A lower bound from an effective Hamiltonian: 9 electrons in 6 orbitals of the radical [CH2]NCCl

The radical C₂H₅ClN (SMILES [CH2]NCCl, with its heavy atoms numbered from the left). Bond lengths in Å: C1–N 1.37; C3–Cl 1.95. We keep 9 electrons in 6 localized ROHF/cc-pVDZ orbitals of the doublet, and freeze the other 32. Filled in the mean field: 1 = σ(C3–Cl), 2 = π(C1–N), 3 = p(Cl), 4 = p′(Cl). Half filled: 5 = p(C1). Empty: 6 = σ*(C3–Cl).
H = Σ h_pq E_pq + ½ Σ (pq|rs) (E_pq E_rs − δ_qr E_ps), where E_pq = a†_p↑ a_q↑ + a†_p↓ a_q↓. It is defined by these rounded integrals, in millihartree, with h_pq = h_qp and (pq|rs) = (qp|rs) = (rs|pq). Any others are small, and are set to zero.
h11 = −3527, h22 = −2660, h33 = −3203, h44 = −3201, h55 = −2001, h66 = −2690, h12 = −54, h13 = −32, h14 = 24, h15 = −83, h16 = 220, h23 = −20, h24 = 11, h25 = 126, h26 = −48, h34 = 6, h35 = −11, h36 = −7, h45 = −12, h46 = −1, h56 = 146
(11|11) = 568, (11|22) = 246, (11|33) = 427, (11|44) = 427, (11|55) = 193, (11|66) = 470, (22|22) = 580, (22|33) = 187, (22|44) = 185, (22|55) = 364, (22|66) = 316, (33|33) = 520, (33|44) = 463, (33|55) = 162, (33|66) = 338, (44|44) = 522, (44|55) = 163, (44|66) = 337, (55|55) = 484, (55|66) = 222, (66|66) = 500
(12|12) = 6, (13|13) = 29, (14|14) = 29, (15|15) = 6, (16|16) = 116, (25|25) = 62, (26|26) = 37, (34|34) = 29, (36|36) = 13, (46|46) = 12, (56|56) = 16
(11|12) = 8, (11|15) = 21, (11|16) = −17, (11|23) = 3, (11|25) = −28, (11|26) = 40, (11|45) = 3, (11|56) = −45, (22|13) = 10, (22|14) = −6, (22|15) = −15, (22|16) = 52, (22|25) = −75, (22|26) = −85, (22|45) = −3, (22|56) = 38, (33|12) = −8, (33|15) = 29, (33|16) = −89, (33|25) = −15, (33|26) = 25, (33|35) = 6, (33|36) = 3, (33|45) = 4, (33|56) = −35, (44|12) = −8, (44|15) = 30, (44|16) = −90, (44|25) = −14, (44|26) = 26, (44|35) = 5, (44|45) = 5, (44|56) = −35, (55|12) = −5, (55|13) = 6, (55|14) = −6, (55|15) = −22, (55|16) = 21, (55|25) = 60, (55|26) = −24, (55|35) = −5, (55|45) = −3, (55|56) = 43, (66|12) = 20, (66|16) = 69, (66|25) = −45, (66|26) = 30, (66|56) = −36
(12|15) = −3, (12|16) = 20, (12|25) = −4, (12|26) = 6, (12|56) = −4, (13|35) = 4, (13|36) = −17, (14|45) = 5, (14|46) = −17, (15|16) = −22, (15|25) = −4, (15|56) = −5, (16|25) = −13, (16|26) = 5, (25|26) = 21, (25|56) = 5, (26|56) = −18, (35|36) = −3, (45|46) = −3

The aim is a lower bound on the lowest doublet level from a small matrix. The search is for the few configurations that have to be treated exactly. The exact low levels and their states were computed first, by diagonalization. No proof relies on them, but they were used to pose the problem, and help to choose where to start, which bounds to try or keep and when to stop. A ket such as |222udu⟩ is the normalized, spin-adapted configuration with those occupations n1, n2, …, where u and d are single electrons that raise and lower the running spin by ½ (Condon–Shortley phases, creators in orbital order). Numbers are shown rounded, so 0.00 need not be exactly zero, and bounds are rounded outwards. Any number whose inputs aren't all shown comes from unrounded values, and a list of the lowest or largest may stop within a tie.

Setting up
E₁ ≤ E₂ ≤ … are the levels of H on the 70 doublet configurations of 9 electrons.
Measure energies from ⟨2222u0|H|2222u0⟩ = −15743. The mean field of |2222u0⟩, F_pq = h_pq + Σ_r n_r [(pq|rr) − ½(pr|rq)], has F11 = −633, F22 = −517, F33 = −425, F44 = −424, F55 = −63, F66 = 268, F12 = −81, F15 = 10, F23 = −14, F24 = 11, F25 = −30 and F56 = 20.5, with the rest at most 6 in size.
The lowest diagonal energies:
  |2222u0⟩ at 0
  ⟨22220u|H|22220u⟩ = F66 − F55 + ½(55|55) − (55|66) + ½(56|56) = 268 + 63 + ½·484 − 222 + ½·16 = 359 (p(C1) → σ*)
  ⟨222udu|H|222udu⟩ = F66 − F44 − (44|66) + ½(46|46) = 268 + 424 − 337 + ½·12 = 361 (p′(Cl) → σ*)
  |22u2du⟩ at 361.5, |2u2220⟩ at 363, |222uud⟩ at 389

Round 1
Gershgorin's theorem, with positive weights w, comes from a square (w_g c_f ± w_f c_g)² in the amplitudes of each two coupled configurations. Outside a chosen model space, it puts H above the diagonal matrix G_f = H_ff − R_f/w_f, with R_f = Σ |H_fg| w_g over the others outside. If the model space has m configurations, then by min-max level m + 1 is at least the lowest row G_f.
Take |2222u0⟩ as the model space. To reach a target t, start at w = 1 and keep raising each weight to the first whole number above R_f/(H_ff − t).
Take the target t = 0.6 H_ff − 220, the best for the fold below of ten that were tried, each raised by bisection as far as limited weights allow. 20 rows fall short, the worst needing 501/365 = 1.4 for |2u2220⟩, 705/396 = 1.8 for |222u20⟩ and 703/397 = 1.8 for |22u220⟩. The weights settle at 22 for |222u20⟩ and |22u220⟩; 16 for |222uud⟩ and |22u2ud⟩; 2 to 15 for 65 more. For example:
  |222u20⟩: 440 − (118.8·15 to |u22u2d⟩ + 90.6·16 to |222uud⟩ + 5181 to 16 others)/22 = 58
Let i and j run over a model space, and on the span of the other configurations let H be at least a diagonal matrix with entries b_f > e. Completing the square in their amplitudes folds them into the effective Hamiltonian M_ij = H_ij − Σ_f H_if H_fj/(b_f − e) (Löwdin's partitioning). As H − e has no more negative eigenvalues than M − e, and M falls as e rises, level k is at least the lesser of e and M's k-th eigenvalue.
Fold into |2222u0⟩, with b_f = 0.6 H_ff − 220 and e = −32. This e is a round value near the best one, which was found numerically. The largest terms:
  |20222u⟩: coupling −21; H_ff = 1014, b_f − e = 420
  |2022u2⟩: coupling 37; H_ff = 1460, b_f − e = 688
  |02222u⟩: coupling 22; H_ff = 1291, b_f − e = 587
  |0222u2⟩: coupling 116; H_ff = 1222, b_f − e = 545
Then:
  M11 = 0 − 116²/545 − 37²/688 − 21²/420 − … = −32.6
So E₁ ≥ −32.6.
A configuration with the coupling v to M's eigenvector costs the bound v²/(b_f − e), against a second-order estimate of v²/(H_ff − e). Moving it into the model space should save about the difference, but moving in a low configuration may instead raise every b_f.
Candidates:
  |222u20⟩: H_ff = 440, v = 2, cost 0.053, estimate 0.008
  |22u220⟩: H_ff = 442, v = 0, cost 0, estimate 0
  |20222u⟩: H_ff = 1014, v = −21, cost 1.0, estimate 0.42
  |2022u2⟩: H_ff = 1460, v = 37, cost 2.0, estimate 0.92
  |0222u2⟩: H_ff = 1222, v = 116, cost 25, estimate 11
Moving in each pair, with a new scan of the targets for each:
  |222u20⟩ and |22u220⟩, with t = 0.7 H_ff − 250: E₁ ≥ −28.16
  |222u20⟩ and |20222u⟩, with t = 0.6 H_ff − 200: E₁ ≥ −30.98
  |222u20⟩ and |2022u2⟩, with t = 0.6 H_ff − 200: E₁ ≥ −30.15
  |222u20⟩ and |0222u2⟩, with t = 0.6 H_ff − 200: E₁ ≥ −19.57
  |22u220⟩ and |20222u⟩, with t = 0.6 H_ff − 200: E₁ ≥ −31.08
  |22u220⟩ and |2022u2⟩, with t = 120: E₁ ≥ −28.62
  |22u220⟩ and |0222u2⟩, with t = 0.5 H_ff − 130: E₁ ≥ −19.69
  |20222u⟩ and |2022u2⟩, with t = 120: E₁ ≥ −26.56
  |20222u⟩ and |0222u2⟩, with t = 30: E₁ ≥ −18.18
  |2022u2⟩ and |0222u2⟩, with t = 0.5 H_ff − 130: E₁ ≥ −18.40

Round 2
Take |2222u0⟩, |20222u⟩ and |0222u2⟩ as the model space.
Take the target t = 30. Nine rows fall short, the worst needing 460/331.5 = 1.4 for |22u2du⟩, 705/410 = 1.7 for |222u20⟩ and 703/412 = 1.7 for |22u220⟩. The weights settle at 3 for |222uud⟩, |22u2ud⟩, |222u20⟩ and |22u220⟩; 2 for 15 more; 1 elsewhere. For example:
  |222u20⟩: 440 − (91·3 to |222uud⟩ + 119·2 to |u22u2d⟩ + 672 to 16 others)/3 = 46
Fold into |2222u0⟩, |20222u⟩ and |0222u2⟩, with b_f = G_f and e = −18.18. The largest terms:
  |22220u⟩: couplings −1, 62, 22; H_ff = 359, b_f − e = 84
  |2u2220⟩: couplings 0, 61, 0; H_ff = 363, b_f − e = 54
  |u222ud⟩: couplings 2.4, 0, −109; H_ff = 618, b_f − e = 277
  |u222du⟩: couplings −5.7, 5.7, −56; H_ff = 498, b_f − e = 147
  |ud222u⟩: couplings −9.2, −94, −3.5; H_ff = 830.5, b_f − e = 154
Then:
  M11 = 0 − 37²/715 − 16²/357 − 22²/825 − … = −5.78
  M22 = 1014 − 61²/54 − 94²/154 − 62²/84 − … = 819.39
  M33 = 1222 − 109²/277 − 56²/147 − 76²/532 − … = 1125.42
  M23 = 0 − 62·22/84 − 55·14/233 + 22·24/179 + … = −16.54
  M12 = −21 − 9.2·94/154 − 37·49/715 − 3.5·55/233 + … = −30.08
M's lower triangle:
  |2222u0⟩: −5.78
  |20222u⟩: −30.08, 819.39
  |0222u2⟩: 114.37, −16.54, 1125.42
Its eigenvalues are −18.18, 819.16 and 1138.06. So E₁ ≥ −18.18.
The eigenvector for E₁ is (0.99, 0.03, −0.10). Candidates:
  |222u20⟩: H_ff = 440, v = 2.0, cost 0.061, estimate 0.009
  |22u220⟩: H_ff = 442, v = 0, cost 0, estimate 0
  |2022u2⟩: H_ff = 1460, v = 37.9, cost 2.0, estimate 0.97
  |ud222u⟩: H_ff = 830.5, v = −12, cost 0.93, estimate 0.17
  |02222u⟩: H_ff = 1291, v = 29.4, cost 1.0, estimate 0.66
Moving in each pair, with a new scan of the targets for each:
  |222u20⟩ and |22u220⟩, with t = 0.7 H_ff − 210: E₁ ≥ −17.68
  |222u20⟩ and |2022u2⟩, with t = 30: E₁ ≥ −16.65
  |222u20⟩ and |ud222u⟩, with t = 40: E₁ ≥ −16.99
  |222u20⟩ and |02222u⟩, with t = 30: E₁ ≥ −17.10
  |22u220⟩ and |2022u2⟩, with t = 40: E₁ ≥ −16.62
  |22u220⟩ and |ud222u⟩, with t = 40: E₁ ≥ −16.94
  |22u220⟩ and |02222u⟩, with t = 40: E₁ ≥ −17.06
  |2022u2⟩ and |ud222u⟩, with t = 30: E₁ ≥ −15.81
  |2022u2⟩ and |02222u⟩, with t = 30: E₁ ≥ −15.97
  |ud222u⟩ and |02222u⟩, with t = 30: E₁ ≥ −16.86

Round 3
Take |2222u0⟩, |20222u⟩, |0222u2⟩, |2022u2⟩ and |ud222u⟩ as the model space.
Take the target t = 30. Eight rows fall short, the worst needing 460/331.5 = 1.4 for |22u2du⟩, 705/410 = 1.7 for |222u20⟩ and 703/412 = 1.7 for |22u220⟩. The weights settle at 3 for |222uud⟩, |22u2ud⟩, |222u20⟩ and |22u220⟩; 2 for 13 more; 1 elsewhere. For example:
  |222u20⟩: 440 − (91·3 to |222uud⟩ + 119·2 to |u22u2d⟩ + 636 to 16 others)/3 = 58
Fold into |2222u0⟩, |20222u⟩, |0222u2⟩, |2022u2⟩ and |ud222u⟩, with b_f = G_f and e = −15.81. The largest terms:
  |22220u⟩: couplings −1, 62, 22, −21, 5.7; H_ff = 359, b_f − e = 95
  |2u2220⟩: couplings 0, 61, 0, 18, 24; H_ff = 363, b_f − e = 74
  |2u22ud⟩: couplings −6.1, −22, 24, −141, 0; H_ff = 509.5, b_f − e = 247
  |2u22du⟩: couplings 3.5, 55, 14, −88, −18; H_ff = 580.5, b_f − e = 284
  |u222ud⟩: couplings 2.4, 0, −109, 7.3, 16; H_ff = 618, b_f − e = 286
  |u222du⟩: couplings −5.7, 5.7, −56, 4.2, 5; H_ff = 498, b_f − e = 149
Then:
  M11 = 0 − 16²/423 − 18²/619 − 22²/928 − … = −2.97
  M22 = 1014 − 61²/74 − 62²/95 − 55²/284 − … = 897.92
  M33 = 1222 − 109²/286 − 56²/149 − 76²/607 − … = 1131.21
  M44 = 1460 − 141²/247 − 88²/284 − 65²/607 − … = 1328.73
  M34 = 6 + 24·141/247 − 76·65/607 + 22·21/95 + … = 25.76
M's lower triangle:
  |2222u0⟩: −2.97
  |20222u⟩: −21.61, 897.92
  |0222u2⟩: 114.69, −12.37, 1131.21
  |2022u2⟩: 35.39, 51.57, 25.76, 1328.735
  |ud222u⟩: −4.06, −105.80, −2.45, −7.91, 768.36
Its eigenvalues are −15.80, 708.56, 950.17, 1140.32 and 1340.01. So E₁ ≥ −15.81.

A trial state for E₁
Let ψ be the normalized lowest state in a trial space of selected configurations, with the mean μ (an upper bound), the residual r = (H − μ)ψ and the variance σ² = |r|². Select |2222u0⟩, |20222u⟩, |0222u2⟩, |2022u2⟩ and |ud222u⟩. Then μ = −12.4 and σ² = 1780. Here ψ = 0.99|2222u0⟩ − 0.09|0222u2⟩ − 0.03|2022u2⟩ + 0.02|20222u⟩ + 0.01|ud222u⟩.
The largest |r| are 28 on |02222u⟩, 19 on |2u2202⟩ and 14 on |uu222d⟩. Add all above 10, which takes the trial space from five to 10 configurations. Then μ = −13.87 and σ² = 231.

Result
So E₁ lies in [−15.81, −13.8], a window of 2.01. Diagonalization gives E₁ = −14.224 and E₂ = 253 (computed).

A second case: one C–H σ bond and one unpaired electron of the radical [CH2]NCCl with the three bonds at C1 each 32° out of plane

The radical C₂H₅ClN (SMILES [CH2]NCCl, with its heavy atoms numbered from the left), with the three bonds at C1 each 32° out of plane. Bond lengths in Å: C1–H6 1.07. We keep 3 electrons in 3 localized ROHF/6-31G orbitals of the doublet, and freeze the other 38. Filled in the mean field: 1 = σ(C1–H6). Half filled: 2 = sp(C1). Empty: 3 = σ*(C1–H6).
Now H has these integrals:
h11 = −1808, h22 = −1254, h33 = −904, h12 = −17, h13 = −95, h23 = −48
(11|11) = 689, (11|22) = 437, (11|33) = 633, (22|22) = 547, (22|33) = 439, (33|33) = 631
(12|12) = 36, (13|13) = 154, (23|23) = 35
(11|12) = −20, (11|13) = 5, (11|23) = 42, (22|12) = 36, (22|13) = 95, (22|23) = −18, (33|12) = −25, (33|13) = −9, (33|23) = 28
(12|13) = 35, (12|23) = 10, (13|23) = −28

The aim is a lower bound on the lowest doublet level from a small matrix. The search is for the few configurations that have to be treated exactly. Again the exact levels and states were used to pose the problem, and help to choose where to start, which bounds to try or keep and when to stop.

Setting up
E₁ ≤ E₂ ≤ … are the levels of H on the 8 doublet configurations of 3 electrons.
Measure energies from ⟨2u0|H|2u0⟩ = 2h11 + h22 + (11|11) + 2(11|22) − (12|12) = −2·1808 − 1254 + 689 + 2·437 − 36 = −3343. The mean field of |2u0⟩ has F11 = −700, F22 = −142.5, F33 = 629.5, F12 = −19 and F23 = −8.
The lowest diagonal energies:
  |2u0⟩ at 0
  ⟨u20|H|u20⟩ = F22 − F11 + ½(22|22) − (11|22) + ½(12|12) = −142.5 + 700 + ½·547 − 437 + ½·36 = 412 (σ → sp(C1))
  ⟨20u|H|20u⟩ = F33 − F22 + ½(22|22) − (22|33) + ½(23|23) = 629.5 + 142.5 + ½·547 − 439 + ½·35 = 624 (sp(C1) → σ*)
  |udu⟩ at 827.5, |uud⟩ at 944.5, |02u⟩ at 1321

Round 1
Take |2u0⟩ as the model space. Equal weights give:
  |u20⟩: 412 − (85 to |02u⟩ + 66.5 to |udu⟩ + 35 to |u02⟩ + 67.4 to 3 others) = 158
  |20u⟩: 624 − (99 to |u02⟩ + 68 to |udu⟩ + 36 to |02u⟩ + 79 to 3 others) = 342
The other five rows are at least 537. So E₂ ≥ 158. Ten targets for unequal weights were also tried in the fold below, but gain little or nothing. Solving numerically puts the best energy e for the fold below near −16.7. For comparison, first take e = 0.
Fold into |2u0⟩, with b_f = G_f and e = 0. The largest terms:
  |udu⟩: coupling 11; H_ff = 827.5, b_f − e = 538
  |u02⟩: coupling 28; H_ff = 1470, b_f − e = 1231
  |02u⟩: coupling −35; H_ff = 1321, b_f − e = 1106
  |0u2⟩: coupling 154; H_ff = 1755, b_f − e = 1591
Then:
  M11 = 0 − 154²/1591 − 35²/1106 − 28²/1231 − … = −16.92
So E₁ ≥ −17.0. As e falls from 0, M rises at the rate Σ H_1f²/(b_f − e)² = 0.011 at first, so the two meet below −17/1.01 = −16, rounded up.
Fold into |2u0⟩, with b_f = G_f and e = −16.7. The largest terms:
  |udu⟩: coupling 11; H_ff = 827.5, b_f − e = 554
  |u02⟩: coupling 28; H_ff = 1470, b_f − e = 1247
  |02u⟩: coupling −35; H_ff = 1321, b_f − e = 1123
  |0u2⟩: coupling 154; H_ff = 1755, b_f − e = 1608
Then:
  M11 = 0 − 154²/1608 − 35²/1123 − 28²/1247 − … = −16.734
So E₁ ≥ −16.74.
Candidates:
  |u20⟩: H_ff = 412, v = 1, cost 0.006, estimate 0.002
  |udu⟩: H_ff = 827.5, v = 10.6, cost 0.20, estimate 0.13
  |02u⟩: H_ff = 1321, v = −35, cost 1.1, estimate 0.92
  |0u2⟩: H_ff = 1755, v = 154, cost 15, estimate 13
Moving in each one, with a new scan of the targets for each, but keeping equal weights where they do nearly as well:
  |u20⟩, with equal weights: E₁ ≥ −16.37
  |udu⟩, with equal weights: E₁ ≥ −16.69
  |02u⟩, with equal weights: E₁ ≥ −16.48
  |0u2⟩, with equal weights: E₁ ≥ −15.78

Round 2
Take |2u0⟩ and |0u2⟩ as the model space. Equal weights give:
  |u20⟩: 412 − (85 to |02u⟩ + 66.5 to |udu⟩ + 35 to |u02⟩ + 39.4 to 2 others) = 186
  |20u⟩: 624 − (99 to |u02⟩ + 68 to |udu⟩ + 36 to |02u⟩ + 44 to 2 others) = 377
The other four rows are at least 538. So E₃ ≥ 186.
Fold into |2u0⟩ and |0u2⟩, with b_f = G_f and e = −15.78. The largest terms:
  |20u⟩: couplings 1, −35; H_ff = 624, b_f − e = 393
  |u20⟩: couplings 1, 28; H_ff = 412, b_f − e = 202
  |uud⟩: couplings −6.1, 23; H_ff = 944.5, b_f − e = 743
  |u02⟩: couplings 28, −39; H_ff = 1470, b_f − e = 1286
  |02u⟩: couplings −35, 38; H_ff = 1321, b_f − e = 1160
Then:
  M11 = 0 − 35²/1160 − 28²/1286 − 11²/554 − … = −1.93
  M22 = 1755 − 28²/202 − 35²/393 − 38²/1160 − … = 1744.84
  M12 = 154 + 35·38/1160 + 28·39/1286 + 6.1·23/743 + … = 156.15
M's lower triangle:
  |2u0⟩: −1.93
  |0u2⟩: 156.15, 1744.84
Its eigenvalues are −15.78 and 1758.69. So E₁ ≥ −15.78.
The eigenvector for E₁ is (1.00, −0.09). Candidates:
  |u20⟩: H_ff = 412, v = −1.5, cost 0.011, estimate 0.005
  |udu⟩: H_ff = 827.5, v = 10.6, cost 0.20, estimate 0.13
  |u02⟩: H_ff = 1470, v = 31.3, cost 0.76, estimate 0.66
  |02u⟩: H_ff = 1321, v = −38, cost 1.3, estimate 1.1
Moving in each one, with a new scan of the targets for each, but keeping equal weights where they do nearly as well:
  |u20⟩, with equal weights: E₁ ≥ −15.64
  |udu⟩, with equal weights: E₁ ≥ −15.76
  |u02⟩, with equal weights: E₁ ≥ −15.64
  |02u⟩, with equal weights: E₁ ≥ −15.63

Round 3
Take |2u0⟩, |0u2⟩ and |02u⟩ as the model space. Equal weights give:
  |u20⟩: 412 − (66.5 to |udu⟩ + 35 to |u02⟩ + 39.4 to 2 others) = 271
  |20u⟩: 624 − (99 to |u02⟩ + 68 to |udu⟩ + 44 to 2 others) = 413
  |udu⟩: 827.5 − (103 to |uud⟩ + 68 to |20u⟩ + 106.8 to 2 others) = 550
  |uud⟩: 944.5 − (103 to |udu⟩ + 34 to |20u⟩ + 45.3 to 2 others) = 762
  |u02⟩: 1470 − (99 to |20u⟩ + 40 to |udu⟩ + 51 to 2 others) = 1280
So E₄ ≥ 271.
Fold into |2u0⟩, |0u2⟩ and |02u⟩, with b_f = G_f and e = −15.63. The largest terms:
  |20u⟩: couplings 1, −35, 36; H_ff = 624, b_f − e = 428
  |u20⟩: couplings 1, 28, 85; H_ff = 412, b_f − e = 287
  |uud⟩: couplings −6.1, 23, −34; H_ff = 944.5, b_f − e = 777
  |udu⟩: couplings 11, −0.71, 11; H_ff = 827.5, b_f − e = 565
  |u02⟩: couplings 28, −39, −10; H_ff = 1470, b_f − e = 1295
Then:
  M11 = 0 − 28²/1295 − 10.6²/565 − 6.1²/777 − … = −0.86
  M22 = 1755 − 35²/428 − 28²/287 − 39²/1295 − … = 1747.54
  M33 = 1321 − 85²/287 − 36²/428 − 34²/777 − … = 1290.96
  M23 = 38 − 28·85/287 + 35·36/428 + 23·34/777 + … = 33.38
  M12 = 154 + 28·39/1295 + 6.1·23/777 − 28/287 + … = 155.02
M's lower triangle:
  |2u0⟩: −0.86
  |0u2⟩: 155.02, 1747.54
  |02u⟩: −35.65, 33.38, 1290.96
Its eigenvalues are −15.63, 1290.17 and 1763.10. So E₁ ≥ −15.63.

A trial state for E₁
Select |2u0⟩, |0u2⟩ and |02u⟩. Then μ = −14.5 and σ² = 1190. Here ψ = 1.00|2u0⟩ − 0.09|0u2⟩ + 0.03|02u⟩.
The largest |r| are 31 on |u02⟩, 11 on |udu⟩ and 9.1 on |uud⟩. Add all above 10, and then any whose new residuals are above it, which takes the trial space from three to six configurations. Then μ = −15.4 and σ² = 20.7.

Result
So E₁ lies in [−15.63, −15.4], a window of 0.23. Diagonalization gives E₁ = −15.4588 and E₂ = 389 (computed).